Seven quantum particles joined as a network of 11 bonds: bounds from springs

Seven distinguishable particles of mass 1 move in the three-dimensional continuum at zero total momentum. They are bonded along 12, 13, 16, 23, 24, 25, 36, 37, 45, 46, 56, and H = Σpᵢ²/2mᵢ + Σ_bonds v(r), with ħ = 1. Bound the ground-state energy E for v = ln r and v = r.

Bounds are rounded outwards (lower ones down, upper ones up), and the constants in their formulas in the safe direction; error margins can move even an exact value by one in its last digit. Percentages come from the printed numbers.

If the kinetic energy is at least Σap², with each p conjugate to its bond, then E is at least the sum of the lowest levels e(a) of ap² + v. The naive split divides each particle's 1/2m equally among its bonds. Any springs kr²/2 on the bonds give a split that wastes nothing: if their ground state has ⟨r²⟩ = (3/2)D on a bond, then a = kD²/2 and p = Σₗ⟨rₗ·r⟩pₗ/⟨r²⟩ (optimized Hall–Post). In the tables D, a and e are rounded down in turn, and sums count each bond of a row. For k = 1 the normal modes' z = ω² solve (z − 4)²(z⁴ − 14z³ + 65z² − 112z + 56) = 0, and are 0.839, 2.31, 4, 4, 4.69, 6.16, so Σω = ΣD ≈ 11.08.
bonds | naive a | D | a
12, 16 | 1/6 + 1/8 = 7/24 | 0.982832 | 0.482979
13 | 1/6 + 1/8 = 7/24 | 0.975437 | 0.475738
23, 36 | 1/8 + 1/8 = 1/4 | 0.955437 | 0.456429
24, 25, 46, 56 | 1/8 + 1/6 = 7/24 | 0.982124 | 0.482283
37 | 1/8 + 1/2 = 5/8 | 1.303074 | 0.849000
45 | 1/6 + 1/6 = 1/3 | 0.999999 | 0.499999

For v = ln r, scaling gives e(a) ≥ 1.04433 + (ln a)/2. The best springs obey k ∝ 1/D, solved by iteration (0.06 s) and rounded.
bond | naive e | e at k = 1 | tuned k | D | a | e
12 (×2) | 0.4282 | 0.68043 | 0.97 | 0.99547 | 0.48061 | 0.67798
13 | 0.4282 | 0.67288 | 0.98 | 0.99140 | 0.48160 | 0.67900
23 (×2) | 0.3511 | 0.65216 | 1 | 0.96844 | 0.46893 | 0.66567
24 (×4) | 0.4282 | 0.67971 | 0.97 | 0.99757 | 0.48264 | 0.68008
37 | 0.8093 | 0.96248 | 0.58 | 1.67568 | 0.81429 | 0.94161
45 | 0.4950 | 0.69775 | 0.95 | 1.02062 | 0.49479 | 0.69251
Summing over bonds gives E ≥ 5.0039 (naive), 7.71713 (k = 1) and 7.72074 (tuned k). Parabolas α + 0.474 kr²/2 that touch v lie above it, so envelope theory gives Σα + (3/2)Σω ≤ −0.9944 + 15.9777 × √0.474, and E ≤ 10.0059. A Gaussian with variances sD has ⟨H⟩ ≤ 3.9945/s + 5.5 ln s + 4.2356, so E ≤ 7.9766 at s = 0.726. Write it as exp(−ρ²/4s). Any function of this hyperradius ρ sees at most −0.88767∇² + 11 ln ρ − 11.350 in 18 dimensions, the operator that reproduces those terms, so E ≤ 7.9261.
Thus 7.72074 ≤ E ≤ 7.9261. Relative to ⟨T⟩ = 5.5, the three splits fall short by 53%, 3.8% and 3.7%, and the envelope misses by 38%. Tuning the springs closes 2% of the gap left at k = 1.

For v = r, scaling gives e(a) ≥ 2.3381 a^(1/3). The best springs obey k ∝ 1/√D, solved by iteration (0.05 s) and rounded.
bond | naive e | e at k = 1 | tuned k | D | a | e
12 (×2) | 1.550 | 1.83444 | 0.99 | 0.987207 | 0.482415 | 1.83373
13 | 1.550 | 1.82523 | 0.99 | 0.981941 | 0.477283 | 1.82720
23 (×2) | 1.472 | 1.80020 | 1 | 0.960392 | 0.461176 | 1.80641
24 (×4) | 1.550 | 1.83356 | 0.99 | 0.987409 | 0.482613 | 1.83398
37 | 1.999 | 2.21393 | 0.82 | 1.428383 | 0.836513 | 2.20303
45 | 1.621 | 1.85574 | 0.98 | 1.007585 | 0.497461 | 1.85260
Summing over bonds gives E ≥ 17.414 (naive), 20.49842 (k = 1) and 20.49903 (tuned k). Parabolas α + 0.781 kr²/2 that touch v lie above it, so envelope theory gives Σα + (3/2)Σω ≤ 7.242 + 16.375 × √0.781, and E ≤ 21.714. A Gaussian with variances sD has ⟨H⟩ ≤ 4.0937/s + 17.732 √s, so E ≤ 20.558 at s = 0.597. Functions of its hyperradius see at most −0.90972∇² + 4.2379 ρ in 18 dimensions, so E ≤ 20.546.
Thus 20.49903 ≤ E ≤ 20.546. Relative to the best upper bound, the three splits fall short by 15%, 0.23% and 0.23%, and the envelope misses by 5.7%. Tuning the springs closes 1% of the gap left at k = 1.